A copper complex with 18 nuclei, in a field

An electron spin 1/2 has H = 200 Sᶻ + Σ A S·I (model values, MHz) with 1 × ⁶³Cu (I = 3/2, A = 10), 1 × ³⁵Cl (I = 3/2, A = 8), 8 × ¹⁴N (I = 1, A = 6) and 8 × ³¹P (I = 1/2, A = −3). Bound the lowest energy E at M = Sᶻ + Σ Iᶻ = −13/2, 1/2 and 15/2.

Bounds are rounded outwards (lower ones down, upper ones up), and the pieces' minima and the coefficients in Hψ/ψ are rounded down. Gains and percentages come from the printed bounds.

A star of bonds has no sign problem, so by Perron–Frobenius each group's total spin K is maximal in the lowest state, K = (3/2, 3/2, 8, 4). Give each a piece A S·K + βSᶻ − μm, with m = Sᶻ + Kᶻ. These sum to H − μM if Σβ = 200 + 3μ, and then E ≥ μM + the sum of their minima. Their lower Breit–Rabi levels are −A/4 − μm − ½√(A²(K+½)² + 2Aβm + β²), or AK/2 ± β/2 − μm in the stretched states m = ±(K+½). With μ = 0, β = (73, 58, 69, 0) gives E ≥ −44.894 − 35.720 − 59.750 − 6.000 = −146.364 at every M.

Barta's bound is E ≥ min Hψ/ψ for any ψ > 0, with the off-diagonal elements made negative. View a group as 2K qubits with n up, and take ψ = Π zⁿ. To the diagonal energy, flip-flops add −Σ|A|z(2K − n)/2 with the electron up, and −Σ|A|n/(2z) with it down.

M = −13/2. The basis state Sᶻ = −1/2, Kᶻ = (3/2, 3/2, −5, −4) gives E ≤ −(200 + 10×3/2 + 8×3/2 − 6×5 + 3×4)/2 = −104.5. With μ = −3.4 the minima are:
  A = 10, β = 32.2, at m = 1: −2.5 + 3.4 − ½√(20² + 644 + 32.2²) ≥ −21.909
  A = 8, β = 37.7, at m = 0: −2 − ½√(16² + 37.7²) ≥ −22.478
  A = 6, β = 131.6, at m = −9/2: −1.5 − 15.3 − ½√(51² − 7106.4 + 131.6²) ≥ −73.398
  A = −3, β = −11.7, at m = −9/2 (stretched): −6 + 5.85 − 15.3 ≥ −15.450
So E ≥ −21.909 − 22.478 − 73.398 − 15.450 + 22.1 = −111.135. With z = (3.6, 3.6, 1.6, 1), Hψ/ψ is at least:
  electron up, Σn = 8: −117.5 + 23n₁ + 18.4n₂ + 7.8n₃, least at (0, 0, 0, 8): −117.5
  electron down, Σn = 9: −68.5 − 6.389n₁ − 5.112n₂ − 4.875n₃, least at (3, 3, 3, 0): −117.628
So E ≥ −117.628 by Barta. Diagonalizing 207 states certifies [−108.5286, −108.5285], with ⟨Kᶻ⟩ ≈ (1.06, 0.62, −3.72, −3.98).

M = 1/2. The basis state Sᶻ = −1/2, Kᶻ = (3/2, 3/2, 2, −4) gives E ≤ −(200 + 10×3/2 + 8×3/2 + 6×2 + 3×4)/2 = −125.5. With μ = −2.6 the minima are:
  A = 10, β = 39.2, at m = 1: −2.5 + 2.6 − ½√(20² + 784 + 39.2²) ≥ −25.980
  A = 8, β = 31, at m = 1: −2 + 2.6 − ½√(16² + 496 + 31²) ≥ −20.095
  A = 6, β = 132, at m = 5/2: −1.5 + 6.5 − ½√(51² + 3960 + 132²) ≥ −72.436
  A = −3, β = −10, at m = −9/2 (stretched): −6 + 5 − 11.7 ≥ −12.700
So E ≥ −25.980 − 20.095 − 72.436 − 12.700 − 1.3 = −132.511. With z = (3.9, 3.9, 4.1, 1), Hψ/ψ is at least:
  electron up, Σn = 15: −245.6 + 24.5n₁ + 19.6n₂ + 15.3n₃, least at (0, 0, 7, 8): −138.5
  electron down, Σn = 16: −68.5 − 6.283n₁ − 5.026n₂ − 3.732n₃, least at (3, 3, 10, 0): −139.747
So E ≥ −139.747 by Barta. Diagonalizing 288 states certifies [−129.3475, −129.3474], with ⟨Kᶻ⟩ ≈ (1.32, 1.19, 2.46, −3.98).

M = 15/2. The basis state Sᶻ = −1/2, Kᶻ = (3/2, 3/2, 8, −3) gives E ≤ −(200 + 10×3/2 + 8×3/2 + 6×8 + 3×3)/2 = −142. With μ = 1 the minima are:
  A = 10, β = 66, at m = 1: −2.5 − 1 − ½√(20² + 1320 + 66²) ≥ −42.475
  A = 8, β = 53, at m = 1: −2 − 1 − ½√(16² + 848 + 53²) ≥ −34.277
  A = 6, β = 59, at m = 15/2: −1.5 − 7.5 − ½√(51² + 5310 + 59²) ≥ −62.367
  A = −3, β = 25, at m = −9/2 (stretched): −6 − 12.5 + 4.5 ≥ −14.000
So E ≥ −42.475 − 34.277 − 62.367 − 14.000 + 7.5 = −145.619. With z = (6.051, 7.814, 10.75, 24.5), Hψ/ψ is at least:
  electron up, Σn = 22: −926.033 + 35.255n₁ + 35.256n₂ + 35.25n₃ + 35.25n₄, least at (0, 0, 16, 6): −150.533
  electron down, Σn = 23: −68.5 − 5.827n₁ − 4.512n₂ − 3.28n₃ + 1.438n₄, least at (3, 3, 16, 1): −150.559
So E ≥ −150.559 by Barta. Diagonalizing 176 states certifies [−143.03752, −143.03751], with ⟨Kᶻ⟩ ≈ (1.50, 1.50, 7.99, −2.99).

Each bound's distance from the upper end of E's enclosure, relative to that end's gain below the basis state. The last two bounds optimize a log ψ that is quadratic in the n's:
M | gain | pieces | Barta | quadratic, lower | quadratic, upper
−13/2 | 4.0285 | 65% | 226% | −108.88 (8.7%) | −108.5238 (0.12%)
1/2 | 3.8474 | 82% | 270% | −129.73 (9.9%) | −129.3448 (0.068%)
15/2 | 1.03751 | 249% | 725% | −143.58 (52%) | −143.03733 (0.017%)